18 strictly correlated electrons in a dome-shaped dot

In the continuous plane, 18 electrons have a density ρ ∝ (1 − r²/4) for r < 2. Pairs at distance d repel with w = 1/d. V is the least mean repulsion of any plan, a joint distribution of the 18 positions with density ρ.

Bounds on V are rounded outwards (lower ones down, upper ones up), and percentages come from the printed numbers unless stated otherwise.

A first bound uses only ∫r²ρ = 18·(4/3) = 24. As Σ_{i<j} d² = 18Σ|r_i|² − |Σr_i|², the mean d² of the 153 pairs is at most (2/17)·24 ≈ 2.82, and since w is falling and convex in d², V is at least 153 times w at that d²: V ≥ 91.

Upper bounds. The mean number N(r) within r is 1, 2, … at r = 0.336, 0.478, 0.590, 0.687, 0.775, 0.857, 0.934, 1.01, 1.08, 1.15, 1.23, 1.30, 1.38, 1.45, 1.54, 1.63, 1.75. Cut ρ into 1800 thin annuli of equal weight, deal them into 100 equally likely configurations, optimize each one's angles and rotate it at random. Placing electrons at N(r) = t, 1 + t, 2 + t, … for 0 < t < 1 gives V ≤ 120.938, the zigzag t, 2 − t, 2 + t, 4 − t, 4 + t, … gives 120.840, and annealing the deal gives 120.725 (10 s).

Lower bounds. Suppose w ≥ g = u(r) + u(r′) + Σ_{l≤L} K_l(r, r′) cos lθ at all radii and mutual angles θ, where each kernel K_l is positive semidefinite. Summed over all pairs and self-pairs, its term is a sum of squared multipole moments, which average at least those of ρ (zero for l > 0). So V ≥ 17∫ρu + ½∬ρρK₀ − ½Σ∫ρK_l(r, r). A semidefinite program finds g in 20 radial splines, and interval arithmetic checks it everywhere, lowering it slightly where needed. Gaps to the best plan are relative to its repulsion:
L | unknowns | V ≥ | gap | time | g at r = r′ = 1.1
0 | 210 | 79.486 | 34% | 5 s | 0.455
1 | 420 | 103.028 | 15% | 6 s | 0.641 + 0.281 cos θ
2 | 630 | 112.542 | 6.8% | 6 s | 0.752 + 0.442 cos θ + 0.145 cos 2θ
3 | 840 | 116.935 | 3.1% | 6 s | 0.830 + 0.569 cos θ + 0.248 cos 2θ + 0.092 cos 3θ
4 | 1050 | 119.027 | 1.4% | 8 s | 0.884 + 0.652 cos θ + 0.316 cos 2θ + 0.147 cos 3θ + 0.053 cos 4θ
6 | 1470 | 120.442 | 0.23% | 12 s | 0.951 + 0.762 cos θ + 0.408 cos 2θ + 0.222 cos 3θ + 0.114 cos 4θ + 0.052 cos 5θ + 0.018 cos 6θ
8 | 1890 | 120.634 | 0.075% | 16 s | 0.976 + 0.804 cos θ + 0.445 cos 2θ + 0.254 cos 3θ + 0.141 cos 4θ + 0.073 cos 5θ + 0.034 cos 6θ + 0.013 cos 7θ + 0.003 cos 8θ
12 | 2730 | no gain | 0.075% | 30 s | 0.976 + 0.805 cos θ + 0.445 cos 2θ + 0.254 cos 3θ + 0.141 cos 4θ + 0.074 cos 5θ + 0.035 cos 6θ + 0.013 cos 7θ + 0.004 cos 8θ
Terms of g under 0.0005 in size are left out.

So 120.634 ≤ V ≤ 120.725. What follows is uncertified. In the best plan, multipole fluctuations account for 3% of the unrounded gap (l = 0), 8% (l = 1), 4% (l = 2), 3% (l = 3), 4% (l = 4) and 2% (l = 5). The rest is any other l, w − g on the plan's pairs, and discretization.

The bound's derivative approximates the Kantorovich potential v = δV/δρ; a trap −v would balance the repulsion. The last three columns are averages over the best plan, for an electron at r and for the count within r:
r | N(r) | ρ | v − v(1.9) | r² × outward force | distance to nearest neighbour | count's variance
0.15 | 0.20 | 2.8 | 9.51 | 0.03 | 0.60 | 0.2
0.26 | 0.60 | 2.8 | 9.33 | 0.14 | 0.62 | 0.2
0.53 | 2.44 | 2.7 | 8.52 | 1.17 | 0.63 | 0.5
0.72 | 4.36 | 2.5 | 7.65 | 2.70 | 0.63 | 0.5
0.87 | 6.17 | 2.3 | 6.81 | 4.55 | 0.65 | 0.1
1 | 7.88 | 2.1 | 5.98 | 6.68 | 0.66 | 0.3
1.1 | 9.24 | 2.0 | 5.29 | 8.74 | 0.67 | 0.8
1.3 | 12.00 | 1.7 | 3.82 | 12.43 | 0.72 | 0.2
1.4 | 13.32 | 1.5 | 3.09 | 13.87 | 0.78 | 0.9
1.6 | 15.67 | 1.0 | 1.73 | 16.36 | 0.81 | 0.6
1.8 | 17.35 | 0.54 | 0.541 | 17.50 | 0.90 | 0.5
1.9 | 17.83 | 0.28 | 0 | 17.79 | 0.94 | 0.1

How closely the rounded series for g follow w at r = r′ = 1.1:
θ | w | L = 1 | L = 2 | L = 4 | L = 8
15° | 3.482 | 0.912 | 1.305 | 1.918 | 2.402
30° | 1.756 | 0.884 | 1.207 | 1.580 | 1.714
45° | 1.188 | 0.840 | 1.065 | 1.188 | 1.184
60° | 0.909 | 0.782 | 0.901 | 0.879 | 0.907
75° | 0.747 | 0.714 | 0.741 | 0.702 | 0.746
90° | 0.643 | 0.641 | 0.607 | 0.621 | 0.641
105° | 0.573 | 0.568 | 0.512 | 0.572 | 0.573
120° | 0.525 | 0.501 | 0.459 | 0.521 | 0.525
150° | 0.471 | 0.398 | 0.442 | 0.451 | 0.471
180° | 0.455 | 0.360 | 0.455 | 0.454 | 0.455

Each program's dual is a relaxed pair distribution. In any plan 18 + 2⟨Σ_{i<j} cos lθ⟩ is a mean square, but these distributions need to keep it nonnegative only for l ≤ L:
l | L = 1 | L = 2 | L = 4 | L = 8 | plan
1 | 0.1 | 0.1 | 0.2 | 0.1 | 0.04
2 | −280 | 0.8 | 0.9 | 1.3 | 1.6
3 | 68 | −268 | 0.5 | 2.0 | 0.9
4 | 302 | 81 | 6 | 1.0 | 1.4
5 | −61 | 46 | −220 | 5 | 2.6
6 | −241 | 269 | 102 | 21 | 15